Bounds on the magnetization curve of the spin-1/2 Heisenberg antiferromagnet on a partly triangle-decorated CdSO₄ net, J = (1/3, 1, 2/3)

Spins 1/2 sit on the infinite CdSO₄ net with an extra site joined to both ends of each bond of one kind. Its 3D cell has four sites (A1, A2, B1, B2), and A1(1,0,0) is A1 shifted by (1,0,0) cells. Each cell's eight bonds form three symmetry classes:
class 1, J₁ = 1/3: A1–A1(1,0,0), A2–A2(0,1,0) (original bonds, making chains)
class 2, J₂ = 1: A1–A2, A1–A2(0,0,1) (original bonds, making chains)
class 3, J₃ = 2/3: A1–B1, A1–B2, A2–B1, A2–B2(0,0,−1) (making chains)
H = Σ J Sᵢ·Sⱼ − h Σ Sᶻᵢ counts each bond once, with ħ = 1. Bound the ground-state energy per site e at every h ≥ 0, and the field h* at which all spins become polarized.

Decimal bounds and ranges are rounded outwards (lower ends down, upper ends up), the cone's coefficient of sin²θ up and its highest h down. Gaps and the trial energy's size come from the rounded bounds.

Let c₁, c₂, c₃ be the mean of ⟨S·S⟩ over each class, and m that of ⟨Sᶻ⟩, which by site letter is m = (1/2)m(A) + (1/2)m(B). Then e = (1/6)c₁ + (1/2)c₂ + (2/3)c₃ − hm. A piece with total spin T has Tᶻ ≤ T, so any rising line under its levels, plotted against T, is an operator inequality in Tᶻ. Averaged over the piece's symmetry copies, it holds for these means in any state. S₁, S₂, … are a piece's spins as listed, and a sum of spins shares its letter with its quantum number.

The bond A1–A1(1,0,0) has levels −3/4, 1/4 at T = 0, 1, so c₁ ≥ max[−3/4, 2m(A) − 3/4].
The bond A1–A2 likewise gives c₂ ≥ max[−3/4, 2m(A) − 3/4].
The bond A1–B1 likewise gives c₃ ≥ max[−3/4, m(A) + m(B) − 3/4].
(a) On the triangle {A1, A2, B1}, T = S₁+S₂+S₃ gives S₁·S₂ + S₁·S₃ + S₂·S₃ = (1/2)T(T+1) − 9/8. Its lowest level for each T is −3/4, 3/4 at T = 1/2, 3/2, and Tᶻ averages to 2m(A) + m(B). So
  c₂ + 2c₃ ≥ max[−3/4, 3m(A) + (3/2)m(B) − 3/2].
(b) On the four-arm star {A1, A2, A1(1,0,0), A1(−1,0,0), A2(0,0,1)}, K = S₂+S₃+S₄+S₅ and T = S₁+K give S₁·K = (1/2)T(T+1) − (1/2)K(K+1) − 3/8. Its lowest level for each T is −1, −3/2, 1 at T = 1/2, 3/2, 5/2, and Tᶻ averages to 5m(A). So
  2c₁ + 2c₂ ≥ max[−3/2, (25/2)m(A) − 21/4].

Minimizing e under these, with c₁ ≤ 1/4, c₂ ≤ 1/4, c₃ ≤ 1/4, |m(A)| ≤ 1/2 and |m(B)| ≤ 1/2, gives a broken line:
h | optimal c₁, c₂, c₃ | optimal m(A), m(B) | e ≥
0 to 2 | −1/2, −1/4, −1/4 | 0, 1/2 | −3/8 − (1/4)h
2 to 10/3 | −3/8, −3/8, 3/32 | 3/16, 1/2 | −3/16 − (11/32)h
above 10/3 | 1/4, 1/4, 1/4 | 1/2, 1/2 | 1/3 − (1/2)h
As e is concave in h, and its slope is at least −1/2, only the corners need proof, each by a positive combination of the inequalities:
  h = 0: e = (1/3)(c₂ + 2c₃) + (1/6)(c₁ + c₂) ≥ −1/4 − 1/8 = −3/8
  h = 2: e = (1/2)(−m(B)) + (1/6)(2c₂ + 4c₃ − 6m(A) − 3m(B)) + (1/6)(c₁ + c₂) ≥ −1/4 − 1/2 − 1/8 = −7/8
  h = 10/3: e = (7/6)(−m(B)) + (1/6)(c₁ − 2m(A)) + (1/6)(c₂ − 2m(A)) + (1/6)(2c₂ + 4c₃ − 6m(A) − 3m(B)) ≥ −7/12 − 1/8 − 1/8 − 1/2 = −4/3

Trial states give upper bounds. In the cone state the spins have azimuth 0° at A1, 140° at A2, 250° at B1, 250° at B2, advancing by 180°, 180° and 0° per cell along the axes, and one polar angle θ. So e ≤ −0.1944 sin²θ + (1/3) cos²θ − (1/2)h cos θ, which is least at cos θ ≈ 0.4737 h, up to 1.
State 1 has A1 down and the rest up: c₁ = 1/4, c₂ = −1/4, c₃ = 0 and m = 1/4, so e ≤ −1/12 − (1/4)h.
State 2 has all spins up: c₁ = 1/4, c₂ = 1/4, c₃ = 1/4 and m = 1/2, so e ≤ 1/3 − (1/2)h.

The pieces are added one at a time below. Gaps are relative to 0.194, the size of the trial energy at h = 0. The last column is what the inequalities allow once e is at most the trial energy, before that is rounded.
h | e ≥ from bonds | with (a) | with (b) | e ≤ | gap | m over its saturated value
0 | −1.000 | −0.500 | −0.375 | −0.194 (cone) | 93% | ≤ 0.69
0.5 | −1.000 | −0.625 | −0.500 | −0.224 (cone) | 142% | ≤ 0.79
1 | −1.000 | −0.750 | −0.625 | −0.333 (state 1) | 151% | ≤ 0.86
1.5 | −1.042 | −0.875 | −0.750 | −0.460 (cone) | 149% | 0.11 to 0.96
2 | −1.167 | −1.000 | −0.875 | −0.668 (cone) | 107% | 0.29 to 1.00
2.5 | −1.292 | −1.125 | −1.047 | −0.916 (state 2) | 68% | 0.43 to 1.00
3 | −1.417 | −1.250 | −1.219 | −1.166 (state 2) | 27% | 0.58 to 1.00

Above h = 10/3 the lower bound equals the polarized state's energy, so h* ≤ 10/3 < 3.334. The cone is lower than that state up to h = 2.110. Small tilts εu, with u = −1, 1, 0, 0 on A1, A2, B1, B2 and reversed with each step along the first or second axis, do better. As Σ(uᵢ − uⱼ)² is 8, 8 and 4 by class, they change a cell's energy by ε²/2 times hΣSᵢuᵢ² − ΣJSᵢSⱼ(uᵢ − uⱼ)² = h − 10/3, which is negative for h < 10/3. So h* = 10/3 exactly.